Zero-point energy of singlet GeI₂ with the exact kinetic energy

In singlet GeI₂, let ρ₁ and ρ₂ be the vectors from the central Ge to the two I atoms, in units of 2.587 Å, and θ the angle between them. Put uᵢ = 1/|ρᵢ|, zᵢ = 1 − uᵢ and d = cos θ + 0.235. With the commonest isotopes and the centre of mass removed, in cm⁻¹,

H = −0.01985(∇₁² + ∇₂²) − (0.1846∇₁ + 0.1846∇₂)² + V₁ + V₂ + 0.01985(u₁² + u₂²)(464000d² + 185000d³) + W,
Vᵢ = 225000zᵢ² − 312000zᵢ³ + 20000000zᵢ⁶,
W = 59000z₁z₂ − 3800(z₁u₁d + z₂u₂d).

The potential was fitted to B3LYP/def2-TZVPP gradients near equilibrium, except for the sixth powers, which were added to keep each Vᵢ above most of its quadratic term. The rounded numbers define H. Bound the lowest of its levels E₀ ≤ E₁ ≤ … with zero angular momentum and no exchange symmetry imposed. All claims are about this model, not about experiment.

Bounds, including any figure marked "at least", are rounded outwards (lower ones down, upper ones up), and the coefficients of inequalities in the safe direction. Gaps and percentages come from the printed bounds.

Three steps lead to a solvable operator below H. The term with the sum of gradients is the central Ge atom's kinetic energy, which is nonnegative and is dropped. By Sturm's theorem Vᵢ ≥ 188000zᵢ². And completing squares, 59000z₁z₂ ≥ −29500(z₁² + z₂²) and −3800zᵢuᵢd ≥ −3960zᵢ² − 46000·0.01985uᵢ²d².

At zero angular momentum ψ depends only on the lengths ρᵢ and on c = cos θ, and on ρ₁ρ₂ψ each −∇ᵢ² acts as −∂²/∂ρᵢ² + uᵢ²L², with L² = −∂_c(1 − c²)∂_c. What is left therefore separates, since both bonds see the same angular operator L² + 418000d² + 185000d³. Its lowest levels λ are at least 627.47, 1882.13 and 3134.6, as found in Legendre polynomials with the potential among high degrees replaced by its minimum.

Each bond is then a Kratzer problem k(−∂²/∂ρ² + λu²) + Dz², with levels D(1 − g/n²) for g = D/k and n = v + ½ + √(g + λ + ¼), v = 0, 1, …. For Ge–I, k = 0.01985 and D = 188000 − 29500 − 3960 = 154540, so g ≈ 7785390 and the lowest has n − √g ≈ 0.612483 and an energy of at least 67.82. Adding the two bonds' energies at the same λ, for quanta (v₁, v₂, angular), gives E₀ ≥ 135.64 from (0, 0, 0), E₁ ≥ 185.4 from (0, 0, 1), E₂ ≥ 235.06 from (0, 0, 2) and E₃ ≥ 246.28 from (0, 1, 0) (1.2 s).

That bound on E₀ is 121 under the best upper bound below, or 47% of E₀. In the best trial state below (uncertified), the central atom's kinetic energy accounts for 74 of it, the lowered stretching curves for 18 and the cross terms for 16; the other 13 is gained by relaxing the state.

Temple's inequality needs a bound on E₁ above E₀ ≈ 256.2, and 185.4 is below it. Call the separable operator H₀. The levels of H₀ + t(H − H₀) rise with t, so a lower bound at one t holds at all larger t, and for H. If at some t a level's Ritz value is under the known bound on the next, Lehmann's method bounds that level and all lower ones from below. Starting from the separable state (0, 1, 1), with 520 functions (33 s):

t | known | Ritz value of the level beneath, at this t | new bounds
0.02 | E₆ ≥ 296.02 | 290.8 | E₅ ≥ 290.7
0.14 | E₅ ≥ 290.7 | 283.6 | E₄ ≥ 283.5, E₃ ≥ 281.4
0.2 | E₃ ≥ 281.4 | 278.6 | E₂ ≥ 278.6
0.58 | E₂ ≥ 278.6 | 274.9 | E₁ ≥ 274.9

Now take ρ₁^2044.3 exp(−2043ρ₁) ρ₂^2044.3 exp(−2043ρ₂) (1 − cos θ)^232(1 + cos θ)^143 times a polynomial in ρ₁, ρ₂ and cos θ. All integrals are rational multiples of its norm (4.1 s). The Ritz energy ε is an upper bound, and with E₁ ≥ 274.9 and the variance σ², Temple's lower bound is ε − σ²/(274.9 − ε), provided that the denominator is positive.

degree | functions | ε | σ² | Temple's bound | gap/E₀
0 | 1 | 266.5 | 2912 | below 0 | –
2 | 10 | 257.1 | 412.3 | 233.9 | 9.1%
4 | 35 | 256.3 | 53.18 | 253.3 | 1.2%
6 | 84 | 256.17 | 5.974 | 255.84 | 0.13%
8 | 165 | 256.160 | 0.6138 | 256.126 | 0.013%
10 | 286 | 256.1586 | 0.05993 | 256.1553 | 0.0013%

So 256.1553 ≤ E₀ ≤ 256.1586 for singlet GeI₂. The harmonic frequencies of this H are 222.225, 220.076 and 70.752, and half their sum, 256.5265, is too high by at least 0.36. The best state has ⟨zᵢ⟩ = 0.000951 and ⟨d⟩ = −0.00044, uncertified.

Gaps and ratios use the printed bounds unless stated. Intermediate decimals and uncertified values are each rounded from full precision, but the half sum and the gain from relaxing use the printed ones. The final lower bound is the row of degree 10.